Where the heavier nuclei go in HeH₄⁵⁺ as a piece of the body-centred cubic lattice

Sites 1–5 are fixed at (0,2,1), (1,1,0), (2,0,1), (2,2,1) and (3,3,2), in units of 1.6/√3. Arrangement I has He on 1; II has He on 2; III has He on 4; IV has He on 5. The other sites hold protons. An electron in ℝ³ has H = −½Δ − Σ Zᵢ/rᵢ in atomic units, Zᵢ being the 5 charges and rᵢ its distances to them. How do I, II, III and IV rank by the ground energy E, and by E + U with the nuclear repulsion U?

Bounds are rounded outwards (lower ones down, upper ones up). Differences and the percentage come from the printed bounds.

First, each one's point group, its repulsion, and the upper bound from an atomic orbital exp(−Zᵢrᵢ) on the best site:
I (C₁): U = 5/1.6 + 3/√(10.24/3) + 2/√(20.48/3) + 3/√(28.16/3) + 1/3.2 is in [6.80594, 6.80595]. Site 1 feels the potential 1/1.6 + 1/1.85 + 1/2.61 + 1/3.06 ≈ 1.88, and gives E ≤ −3.86.
II (Cs): U = 7/1.6 + 2/√(10.24/3) + 1/√(20.48/3) + 2/√(28.16/3) + 2/3.2 is in [7.11805, 7.11806]. Site 2 feels the potential 3/1.6 + 1/3.2 ≈ 2.19, and gives E ≤ −4.17.
III (Cs): U = 6/1.6 + 4/√(10.24/3) + 1/√(20.48/3) + 2/√(28.16/3) + 1/3.2 is in [7.26308, 7.26309]. Site 4 feels the potential 2/1.6 + 2/1.85 ≈ 2.33, and gives E ≤ −4.32.
IV (Cs): U = 5/1.6 + 2/√(10.24/3) + 1/√(20.48/3) + 4/√(28.16/3) + 2/3.2 is in [6.52084, 6.52085]. Site 5 feels the potential 1/1.6 + 2/3.06 + 1/3.2 ≈ 1.59, and gives E ≤ −3.58.

By Lieb's monotonicity theorem, E can't fall if none of the 10 distances shrinks. No matching of equal nuclei does that for any two of I, II, III and IV.

Write E = −k²/2. Relative to −½Δ + k²/2, each k/rᵢ has the eigenvalue 1/n on the nth shell of Sturmians (hydrogen orbitals with exponent k) about its site. Raising these to 1/(N+1) past shell N can only strengthen the attraction, and dropping them only weaken it, so finite matrices enclose E (Birman–Schwinger). The table has these enclosures, and how many of the 6 pairs they order.
N | I | II | III | IV | by E | by E+U | time
2 | [−5.58, −2.72] | [−5.61, −2.93] | [−5.61, −2.91] | [−5.58, −2.46] | 0 | 0 | 50 ms
4 | [−4.30, −3.62] | [−4.52, −3.90] | [−4.55, −4.06] | [−4.15, −3.35] | 0 | 0 | 80 ms
6 | [−4.10, −3.88] | [−4.36, −4.14] | [−4.43, −4.28] | [−3.85, −3.57] | 5 | 0 | 0.2 s
9 | [−4.034, −3.960] | [−4.301, −4.233] | [−4.388, −4.338] | [−3.755, −3.658] | 6 | 2 | 3.3 s

N = 9 leaves open I/II, I/IV, II/III, II/IV in E + U. The ground state is invariant under its point group, and the same shells give a floor ρ under the second invariant level. So an invariant Gaussian trial function with variance σ² has Temple's E ≥ ⟨H⟩ − σ²/(ρ − ⟨H⟩).
I: 565 functions (11 s) give E ≤ ⟨H⟩ ≤ −4.004511 and σ² ≤ 0.000107; with ρ = −3.18, E(I) ≥ −4.004511 − 0.000107/0.824511 ≥ −4.00465.
II: 359 functions (7.2 s) give E ≤ ⟨H⟩ ≤ −4.274873 and σ² ≤ 0.000136; with ρ = −3.06, E(II) ≥ −4.274873 − 0.000136/1.214873 ≥ −4.27499.
III: 359 functions (7.1 s) give E ≤ ⟨H⟩ ≤ −4.368327 and σ² ≤ 0.000164; with ρ = −3.09, E(III) ≥ −4.368327 − 0.000164/1.278327 ≥ −4.36846.
IV: 359 functions (7.2 s) give E ≤ ⟨H⟩ ≤ −3.714338 and σ² ≤ 9.85×10⁻⁵; with ρ = −3.25, E(IV) ≥ −3.714338 − 9.85×10⁻⁵/0.464338 ≥ −3.71456.

With the best bounds above, the differences in E are II − III in [0.09333, 0.09359], I − II in [0.27022, 0.27048] and IV − I in [0.28995, 0.29032]. So III < II < I < IV. The widest enclosure is 0.034% of the least difference between III and IV, 0.653767. The differences in E + U are IV − I in [0.00484, 0.00523], II − IV in [0.03654, 0.03691] and III − II in [0.05143, 0.05171]. So I < IV < II < III. I beats IV although its nuclei repel more.